A bulk donor with Rashba coupling, in a Zeeman field

In effective atomic units, H = ½p² + 0.2(σ_xp_y − σ_yp_x) − 0.05σ_z − 1/r, with Pauli matrices σ. Enclose E, the lowest level with J_z = L_z + σ_z/2 = 1/2 and even parity in z, in the 3D continuum.

Bounds, including intermediate ones, are rounded outwards (lower ones down, upper ones up), and each ε up to which W ≥ 0 is proved is rounded down. Gaps and percentages come from the printed numbers.

Without the attraction, H₀ has the lowest band ½p² − √((0.2p_y)² + (0.2p_x)² + 0.05²). At its minimum the spin lies along the field, and the energy is E₀ = −0.05.

Absorbing the coupling into a matrix gauge field costs at most (0.04 + 0.04)/2, so the diamagnetic inequality gives E ≥ −0.5 − 0.04 − 0.05 = −0.59. Giving 0.415p² to the attraction puts its lowest level in this sector, n = 1, at −0.5/0.83. Then the band of H₀ − 0.415p² starts at −0.2²/0.34 − 0.17·0.05²/0.08 ≥ −0.1230. Together, E ≥ −0.7255. From above, the trial function e^(−λr) with nℓ, m, spin = 1s, 0, ↑ has ⟨H⟩ = 0.5λ² − λ − 0.05, and λ = 1 gives E ≤ −0.55.

To prove E ≥ ε, show that H − ε has no negative eigenvalue. For a share t of the kinetic energy, write H − ε = [t(p² + λ²)/2 − 1/r] + W. The bracket is diagonal in the Sturmians, which are Coulomb functions with the common exponent λ and ⟨1/r⟩ = 1. Its entries are tλn − 1, with n = radial nodes + ℓ + 1, so only the first few are negative. If W ≥ 0, then W ≥ WP(PWP)⁻¹PW for any projector P (Aronszajn), and with P on a few Sturmians that leaves a finite matrix. For one function φ, with w = ⟨s, Wφ⟩ on each Sturmian s, the determinant changes sign, so that one negative eigenvalue is lifted, if ⟨φ, Wφ⟩ + Σw²/(tλn − 1) < 0. Sturmians left out of a table have w = 0.

Take t = 0.8, λ = 1.1 and ε = −0.5903. Then the band of H₀ − 0.4p² starts at −0.2²/0.4 − 0.2·0.05²/0.08 = −0.10625. That is at least ε + tλ²/2 = −0.1063, so W ≥ 0. For the single Sturmian φ with nℓ, m, spin = 1s, 0, ↑,
  Wφ = [0.22/r − 0.0147 + 0.2(σ_xp_y − σ_yp_x) − 0.05σ_z]φ.
The table has each operator's element between s and φ at λ = 1. By scaling, w is their sum with the weights −0.0147/1.1 ≈ −0.013364, 0.2 and −0.05/1.1 ≈ −0.045455, plus 0.22 for s = φ.
s (nℓ, m, spin) | overlap | σ_xp_y − σ_yp_x | σ_z | w | tλn − 1 | w²/(tλn − 1)
1s, 0, ↑ | 1 | 0 | 1 | 0.1612 | −0.12 | −0.2165
2s, 0, ↑ | −√2/2 | 0 | −√2/2 | 0.04159 | 0.76 | 0.002276
2p, 1, ↓ | 0 | −1 | 0 | −0.2000 | 0.76 | 0.05263
The last column and ⟨φ, Wφ⟩ = 0.1612 add up to −3.9e-4 < 0. That lifts the bracket's only negative entry, so E ≥ −0.5903.

A mixture φ = Σ c·s does better, at t = 0.86, λ = 1 and ε = −0.584. Then the band of H₀ − 0.43p² starts at −0.2²/0.28 − 0.14·0.05²/0.08 ≥ −0.14724. That covers ε + tλ²/2 = −0.154. With ⟨X⟩ for ⟨s, Xφ⟩ at λ = 1,
  w = ⟨s, Wφ⟩ = 0.14·n·c + 0.084⟨1⟩ + 0.2⟨σ_xp_y − σ_yp_x⟩ − 0.05⟨σ_z⟩.
s (nℓ, m, spin) | c | ⟨1⟩ | ⟨σ_xp_y − σ_yp_x⟩ | ⟨σ_z⟩ | w | tλn − 1 | w²/(tλn − 1)
1s, 0, ↑ | 6 | 6.000 | −1.000 | 6.000 | 0.8440 | −0.14 | −5.088
2s, 0, ↑ | 0 | −4.243 | 0 | −4.243 | −0.1443 | 0.72 | 0.029
2p, 1, ↓ | 1 | 2.000 | −6.000 | −2.000 | −0.6520 | 0.72 | 0.5904
3s, 0, ↑ | 0 | 0 | 0.5774 | 0 | 0.1155 | 1.58 | 0.0084
3p, 1, ↓ | 0 | −1.000 | 0 | 1.000 | −0.1340 | 1.58 | 0.011
3d, 0, ↑ | 0 | 0 | −0.8165 | 0 | −0.1633 | 1.58 | 0.017
Here Σ cw = 4.412 and the last column sums to −4.432. Their total is negative, so E ≥ −0.584.

Now P takes all Sturmians with n ≤ N. The upper bound is Rayleigh–Ritz's in the same shells, with its own λ, and both are checked in interval arithmetic.
N | functions | λ | t | lower | upper | gap/binding | seconds, given λ
1 | 1 | 1.1 | 0.8 | −0.5903 | −0.550 | 0.076 | 0.009
2 | 3 | 1.1 | 0.79 | −0.583000 | −0.58244 | 0.0011 | 0.009
3 | 6 | 1.1 | 0.79 | −0.5829157 | −0.582902 | 2.6e-5 | 0.009
5 | 15 | 1.1 | 0.79 | −0.5829137942 | −0.5829137918 | 4.5e-9 | 0.009
The binding energy obeys 0.5329137918 ≤ E₀ − E ≤ 0.5329137942, and relative gaps use its lower end. The earlier lower bounds fall short of the best upper one by 1.3% (diamagnetic inequality), 27% (shared kinetic energy), 1.4% (one-function projection) and 0.20% (mixture).

Perturbation theory from −1/2 adds −0.05 at first order, and −0.04 (ℓ = 1) at second order. Its total, −0.59000, is below the best lower bound by 1.3% of the binding energy.

At N = 3 and λ = 1.1, a small t leaves more Sturmians with tλn < 1, and a large t makes W ≥ 0 fail sooner:
t | 1/(tλ) | W ≥ 0 is proved up to ε = | lower
0.08 | 11.4 | −0.0984 | none found
0.2 | 4.55 | −0.1710 | none found
0.4 | 2.27 | −0.2941 | −0.582953
0.79 | 1.15 | −0.5798 | −0.5829157
0.89 | 1.02 | −0.7238 | −0.724

The best Ritz function's moments (uncertified), with the first trial's in brackets, are ⟨1/r⟩ ≈ 1.01 (1.00), ⟨r⟩ ≈ 1.48 (1.50), ⟨σ_xp_y − σ_yp_x⟩ ≈ −0.324 (0) and ⟨σ_z⟩ ≈ 0.904 (1.00). The weights of ℓ = 0, 1 and 2 are 0.9514, 0.0481 and 4.6e-4.

Other levels, bounded the same way:
sector | level | lower | upper | level − E ≥ | ≤
J_z = −1/2, even in z | 1 | −0.49673 | −0.49669 | 0.08618 | 0.08623
J_z = 3/2, even in z | 1 | −0.21153 | −0.21152 | 0.37138 | 0.37140
J_z = −3/2, even in z | 1 | −0.17217 | −0.17216 | 0.41074 | 0.41076

The sector's lowest level of H + gσ_z is concave in g, and its slope is the mean ⟨σ_z⟩. So the chords between lower bounds at ±g and E ≤ −0.5829137918 enclose that mean.
g | lower at g | lower at −g | mean ≥ | ≤
0.01 | −0.5739055358 | −0.5919805977 | 0.9008 | 0.9067
0.002 | −0.5811072867 | −0.5847226414 | 0.9032 | 0.9045
0.0002 | −0.5827330374 | −0.5830945743 | 0.90377 | 0.90392